Two unequal rooms joined by one door

The hard box 0 < x < 12, 0 < y < 9 has a thin hard wall at x = 9, open for 3 < y < 5. Bound the lowest levels of the continuum −∇².

Bounds, including those on the lowest level's shift, are rounded outwards (lower ones down, upper ones up). Gaps, percentages and the shift come from the printed numbers.

Without the wall, the first levels are 25π²/1296 = 0.1904 and 13π²/324 = 0.3960. With the door shut, the first is 2π²/81 = 0.2436939. At energy E, the mode sin qy with q = mπ/9 has κ = √(q² − E), and with unit value at the wall and zero at both ends, its slope drops there by D = κ(coth 9κ + coth 3κ).

Weinstein's method lowers the levels by relaxing ψ = 0 on the wall to the single condition ∫gψ dy = 0. Take g = 2 on (0, 2.75), 11 on (2.75, 3), 12 on (5, 5.25) and 2 on (5.25, 9), so that G = ∫g sin qy dy = [2 + 9 cos(11q/4) − 11 cos(3q) + 12 cos(5q) − 10 cos(21q/4) − 2 cos(9q)]/q. At E = 0.237:

m | κ | D | G | G²/D ≤
1 | 0.339342i | −3.658 | 11.936 | −38.94
2 | 0.5004 | 1.053 | −0.278 | 0.08
3 | 0.9272 | 1.8615 | 4.9996 | 13.43
4 | 1.3086 | 2.618 | 2.004 | 1.54
5 | 1.676 | 3.352 | −0.143 | 0.01
6 | 2.037 | 4.074 | −4.395 | 4.75
7 | 2.3945 | 4.789 | 3.386 | 2.40
8 | 2.750 | 5.500 | 5.066 | 4.67
9 | 3.1036 | 6.207 | 1.180 | 0.23
10 | 3.4565 | 6.913 | −2.848 | 1.18

The later terms add at most 9.76, for a total of at most −0.89. A negative total means that the constraint removes the one level below E, so λ₁ ≥ 0.237. From above, let ψ solve −∇²ψ = Eψ in each room. Across the door it is piecewise linear, with 0 at the ends and 5 at 3.5, 6 at 4 and 6 at 4.5. Its transform is F = [−10 sin(3q) + 8 sin(7q/2) + 2 sin(4q) + 12 sin(9q/2) − 12 sin(5q)]/q². At E = 0.24:

m | κ | D | F | F²D ≤
1 | 0.34373396i | −6.9517 | 8.2826 | −476.8
2 | 0.4974 | 1.048 | 2.606 | 7.2
3 | 0.9255 | 1.858 | −6.693 | 83.3
4 | 1.3075 | 2.616 | −4.215 | 46.5
5 | 1.675 | 3.350 | 4.216 | 59.6
6 | 2.0363 | 4.073 | 4.343 | 76.9
7 | 2.394 | 4.788 | −1.861 | 16.6
8 | 2.749 | 5.498 | −3.229 | 57.4
9 | 3.103 | 6.206 | 0.405 | 1.1
10 | 3.456 | 6.912 | 1.618 | 18.1

The later terms add at most 48.0, for a total of at most −62.1. This has the sign of ∫|∇ψ|² − Eψ², so λ₁ ≤ 0.24. With several functions of each kind the sums become matrices, whose negative eigenvalues count the levels. The first row below starts afresh, with a constant g on each piece of wall and a single hat function in each door, and later rows subdivide these, most finely near the wall's tips.

functions g, ψ | λ₁ | λ₂ | λ₃ | λ₄ | λ₁'s gap/shift | time
2, 1 | 0.2322 to 0.2402 | 0.540 to 0.593 | 0.6080 to 0.6093 | 0.841 to 0.971 | 164% | 0.1 s
8, 5 | 0.23840 to 0.23912 | 0.5824 to 0.5865 | 0.6086 to 0.6091 | 0.9616 to 0.9668 | 15% | 0.1 s
16, 9 | 0.23872 to 0.23890 | 0.5841 to 0.5852 | 0.6089 to 0.6090 | 0.9644 to 0.9656 | 3.7% | 0.2 s
31, 19 | 0.238801 to 0.238818 | 0.5846 to 0.5848 | 0.6089 to 0.6090 | 0.9649 to 0.9651 | 0.35% | 0.3 s

The shift of λ₁ from the shut room is 0.004875 to 0.004893, and the table divides by the first. That is 9.1% of what removing the wall would give, with 22% of it open.